What does it cost to align the spins of Lu¹⁶⁺?

The lutetium ion Lu¹⁶⁺ has 55 electrons and a fixed nucleus, with H = Σᵢ(−½∇ᵢ² − 71/rᵢ) + W (continuum, nonrelativistic, atomic units), where W sums 1/rᵢⱼ over 1485 pairs. Bound the lowest energy E(S) at total spin S = 1/2, 9/2, 17/2, 25/2, 33/2, 41/2, 45/2, 53/2 and 55/2, and compare it with the ground state's, E₀.

Bounds, including those on the percentage cost of full polarization, are rounded outwards (lower ones down, upper ones up). Gaps and percentages come from the printed numbers.

The Hartree–Fock determinant [Kr] 4d¹⁰ 4f⁹ ⁶H° gives E₀ ≤ −13764. A multiplet of spin S or more has a component with 55/2 + S electrons up and 55/2 − S down, which fill levels separately. Without W, shell n holds n² of each at −2520.5/n²:

S | up, by shell | down, by shell | Σ 1/(2n²) | E(S) ≥
1/2 | 1 + 4 + 9 + 14 | 1 + 4 + 9 + 13 | 123/32 | −19377
9/2 | 1 + 4 + 9 + 16 + 2 | 1 + 4 + 9 + 9 | 3057/800 | −19263
17/2 | 1 + 4 + 9 + 16 + 6 | 1 + 4 + 9 + 5 | 3021/800 | −19037
25/2 | 1 + 4 + 9 + 16 + 10 | 1 + 4 + 9 + 1 | 597/160 | −18810
33/2 | 1 + 4 + 9 + 16 + 14 | 1 + 4 + 6 | 271/75 | −18215
41/2 | 1 + 4 + 9 + 16 + 18 | 1 + 4 + 2 | 781/225 | −17498
45/2 | 1 + 4 + 9 + 16 + 20 | 1 + 4 | 17/5 | −17140
53/2 | 1 + 4 + 9 + 16 + 24 | 1 | 149/50 | −15023
55/2 | 1 + 4 + 9 + 16 + 25 | 0 | 5/2 | −12603

This already excludes S = 55/2 for the ground state. Smearing the 55 electrons to Gaussians of width s lowers their repulsion, and their difference from a screening charge (charges q shaped like exp(−r²/a²)) has a positive Coulomb energy. Dropping that square gives Onsager's inequality W ≥ Σᵢu(rᵢ) − D, with u(r) = maxₛ[Σq erf(r/√(a² + s²))/r − 1/(√(2π)s)] and D = ΣΣqq′/√(π(a² + a′²)). That leaves independent electrons, whose lowest levels we add up. In −½∇² − 71/r + u with no condition on the spin, (q, a) = (1.7, 0.021), (6.2, 0.06), (16.5, 0.16), (30.3, 0.44) gives D ≤ 4694.72 and, per electron, the lower bounds 1s² −2185.58, 2s² −371.54, 2p⁶ −357.45, 3s² −95.75, 3p⁶ −89.05, 3d¹⁰ −76.26, 4s² −30.15, 4p⁶ −27.30, 4d¹⁰ −22.02, 4f⁹ −15.02, so E₀ ≥ −9326.82 − 4694.72 ≥ −14022.

Refitting the screening for each S, and taking a determinant of that spin, brackets each excitation energy:

S | determinant | E(S) ≤ | E(S) ≥ | E(S) − E₀
1/2 | [Kr] 4d¹⁰ 4f⁹ | −13764 | −14022 | 0 to 258
9/2 | [Kr] 4d¹⁰ 4f⁷ 5s 5p | −13761 | −14017 | 0 to 261
17/2 | [Kr] 4d⁶ 4f⁷ 5s 5p³ 5d² | −13720 | −13970 | 0 to 302
25/2 | [Ar] 3d¹⁰ 4s² 4p³ 4d⁵ 4f⁷ 5s 5p³ 5d⁵ 5f | −13652 | −13894 | 0 to 370
33/2 | [Ar] 3d⁷ 4s 4p³ 4d⁵ 4f⁷ 5s 5p³ 5d⁵ 5f⁵ | −13408 | −13634 | 130 to 614
41/2 | [Ne] 3s² 3p⁴ 3d⁵ 4s 4p³ 4d⁵ 4f⁷ 5s 5p³ 5d⁵ 5f⁷ 6s 6p | −13060 | −13266 | 498 to 962
45/2 | [Ne] 3s 3p³ 3d⁵ 4s 4p³ 4d⁵ 4f⁷ 5s 5p³ 5d⁵ 5f⁷ 6s 6p³ | −12856 | −13050 | 714 to 1166
53/2 | 1s² 2s 2p³ 3s 3p³ 3d⁵ 4s 4p³ 4d⁵ 4f⁷ 5s 5p³ 5d⁵ 5f⁷ 5g⁴ 6s 6p³ | −11284 | −11432 | 2332 to 2738
55/2 | 1s 2s 2p³ 3s 3p³ 3d⁵ 4s 4p³ 4d⁵ 4f⁷ 5s 5p³ 5d⁵ 5f⁷ 5g⁵ 6s 6p³ | −9031 | −9153 | 4611 to 4991

Here are the certificates for four of these rows. For S = 25/2, (q, a) = (2.5, 0.024), (9.3, 0.081), (21.6, 0.22), (21.1, 0.66) and D ≤ 4360.10 (the unrounded sum of self-energies near 104, 426, 846, 269 and cross terms near 311, 275, 90.1, 967, 333, 739). For S = 33/2, (q, a) = (2.4, 0.024), (8.9, 0.078), (21.1, 0.23), (22.3, 0.72) and D ≤ 4059.08 (the unrounded sum of self-energies near 95.7, 405, 772, 276 and cross terms near 295, 247, 83.8, 872, 309, 702). For S = 45/2, (q, a) = (2.4, 0.024), (9.4, 0.08), (17.6, 0.26), (25.1, 0.75) and D ≤ 3591.89 (the unrounded sum of self-energies near 95.7, 441, 475, 335 and cross terms near 305, 183, 90.6, 686, 353, 628). For S = 55/2, (q, a) = (2.1, 0.036), (7.3, 0.11), (16.8, 0.28), (28.3, 0.72) and D ≤ 2946.03 (the unrounded sum of self-energies near 48.9, 193, 402, 444 and cross terms near 149, 141, 93.0, 460, 320, 694). Lower bounds on the filled levels:

subshell | S = 25/2 | S = 33/2 | S = 45/2 | S = 55/2
1s | 1↑ 1↓ −2193.19 | 1↑ 1↓ −2205.95 | 1↑ 1↓ −2226.03 | 1↑ −2303.31
2s | 1↑ 1↓ −379.29 | 1↑ 1↓ −390.15 | 1↑ 1↓ −407.91 | 1↑ −446.21
2p | 3↑ 3↓ −365.35 | 3↑ 3↓ −376.56 | 3↑ 3↓ −394.87 | 3↑ −439.08
3s | 1↑ 1↓ −103.04 | 1↑ 1↓ −109.82 | 1↑ −121.71 | 1↑ −136.45
3p | 3↑ 3↓ −96.40 | 3↑ 3↓ −103.48 | 3↑ −115.87 | 3↑ −132.23
3d | 5↑ 5↓ −83.68 | 5↑ 2↓ −91.59 | 5↑ −105.27 | 5↑ −123.86
4s | 1↑ 1↓ −35.44 | 1↑ −38.47 | 1↑ −43.81 | 1↑ −48.83
4p | 3↑ −32.56 | 3↑ −35.63 | 3↑ −41.08 | 3↑ −46.52
4d | 5↑ −27.24 | 5↑ −30.40 | 5↑ −36.15 | 5↑ −41.99
4f | 7↑ −20.32 | 7↑ −23.59 | 7↑ −29.95 | 7↑ −35.53
5s | 1↑ −15.44 | 1↑ −16.45 | 1↑ −18.46 | 1↑ −19.96
5p | 3↑ −14.23 | 3↑ −15.21 | 3↑ −17.20 | 3↑ −18.78
5d | 5↑ −12.09 | 5↑ −13.01 | 5↑ −14.95 | 5↑ −16.53
5f | 1↑ −9.50 | 5↑ −10.29 | 7↑ −12.16 | 7↑ −13.42
5g | empty | empty | empty | 8↑ −9.67
6s | empty | empty | 1↑ −9.70 | 1↑ −10.21
6p | empty | empty | 3↑ −9.12 | empty

So E(25/2) ≥ −9533.42 − 4360.10 ≥ −13894, E(33/2) ≥ −9574.28 − 4059.08 ≥ −13634, E(45/2) ≥ −9457.21 − 3591.89 ≥ −13050 and E(55/2) ≥ −6206.71 − 2946.03 ≥ −9153. As −13634 > −13764, every ground state of Lu¹⁶⁺ has S ≤ 31/2. S = 25/2 is not excluded: its determinant is 112 above the best one, but its gap is 242. Between neighbouring rows the bounds prove E(25/2) < E(33/2), E(33/2) < E(41/2), E(41/2) < E(45/2), E(45/2) < E(53/2) and E(53/2) < E(55/2).

Each gap, split by evaluating the steps in the determinant, against its exchange energy X (uncertified):

S | gap | smearing loss | dropped square | the rest | X | gap/X
1/2 | 258 | 113 | 143 | 2 | 271 | 0.95
9/2 | 256 | 111 | 142 | 3 | 270 | 0.95
17/2 | 250 | 109 | 139 | 2 | 267 | 0.94
25/2 | 242 | 104 | 136 | 2 | 266 | 0.91
33/2 | 226 | 97 | 126 | 3 | 259 | 0.87
41/2 | 206 | 87 | 116 | 3 | 251 | 0.82
45/2 | 194 | 81 | 111 | 2 | 249 | 0.78
53/2 | 148 | 60 | 86 | 2 | 230 | 0.64
55/2 | 122 | 44 | 76 | 2 | 213 | 0.57

From S = 1/2 to 55/2 the antiparallel pairs, which no Fermi hole keeps apart, go from 756 to 0, and the smearing loss from 42% to 21% of X. Full polarization costs between 33.5% and 35.6% of the total binding energy.